The second electron miniband of an InAs/InP superlattice with three layers in 9.5 nm

At zero in-plane momentum, an electron's envelope u(z) has H = −(d/dz) p (d/dz) + V, with p = (38.1/m) meV nm² for a relative mass m. These model layers repeat without end:

layer | material | d (nm) | V (meV) | m
1 | InP | 2 | 600 | 0.08
2 | InAs | 6 | 0 | 0.023
3 | InAs0.5P0.5 | 1.5 | 300 | 0.05

Enclose miniband 2 for all Bloch vectors, in meV.

All bounds are rounded outwards (lower ones down, upper ones up). Widths, gaps and percentages come from the printed bounds.

A free (Neumann) cut lets u jump, so it can only lower the levels. A hard (Dirichlet) one forces u = 0, and can only raise them. Neither leaves any dependence on the Bloch vector. Cutting all three interfaces leaves boxes with levels V + p(jπ/d)², from j = 0 if free and j = 1 if hard. Here p ≈ 476.25, 1656.5, 762.00 and pπ²/d² ≈ 1175.1, 454.14, 3342.5. Rounded outwards, the free levels start 0, 300, 454 and the hard ones 455, 1776, 1817.

Each level is certified by a count. A layer's solution with end values u and w gives ⟨H − E⟩ = a(u² + w²) − 2buw, where q = √(|E − V|/p), a = pq cot qd and b = pq/sin qd (hyperbolic if E < V). Adding these forms gives an exact Schur complement, a cyclic matrix in which neighbouring interfaces couple by −b (the last by +b if u is antiperiodic). So the levels below E number Σ ⌊qd/π⌋, over layers with E > V, plus that matrix's negative pivots (Wittrick–Williams).

By Floquet theory the bottom of miniband 2 is the second antiperiodic level. At E = 458, with p and q unrounded in the later columns:

layer | E − V | q | qd | a | b
1 | −142 | 0.5460 | 1.092 | 326.029 | 196.640
2 | 458 | 0.5258 | 3.155 | 65457.067 | −65462.862
3 | 158 | 0.4554 | 0.683 | 426.428 | 549.761

From the interface before layer 1, the diagonal is 752.457, 65783.096, 65883.495 and the corner entry 549.761. These rounded entries have pivots 752, 65732, 0.23, of the same signs as the exact ones, so the count is 1 + 0 = 1 and the bottom is above 458.

The top of miniband 2 is the second periodic level. At E = 577.2:

layer | E − V | q | qd | a | b
1 | −22.8 | 0.2188 | 0.438 | 253.134 | 230.691
2 | 577.2 | 0.5903 | 3.542 | 2311.871 | −2510.158
3 | 277.2 | 0.6031 | 0.905 | 361.195 | 584.541

From the interface before layer 1, the diagonal is 614.329, 2565.005, 2673.066 and the corner entry −584.541. These rounded entries have pivots 614, 2478, −0.28, of the same signs as the exact ones, so the count is 1 + 1 = 2 and the top is below 577.2.

Bisecting on the same count gives the levels for each choice of cut:

cut at | bottom ≥ | top ≤ | excess over the last row's width | time
every interface | 300 | 1776 | 1139% | –
middle of layer 1 only | 458.0 | 580.2 | 2.6% | 23 ms on average
middle of layer 2 only | 127 | 608 | 304% | –
middle of layer 3 only | 458 | 709 | 111% | –
no cut | 458.03 | 577.15 | – | 22 ms

With no cut, the bottom is also at most 458.04 and the top at least 577.14, so the width lies in [119.10, 119.12]. Miniband 1 ends in [124.53, 124.54], so the gap below lies in [333.49, 333.51]. Miniband 3 starts in [859.93, 859.94], so the gap above lies in [282.78, 282.80].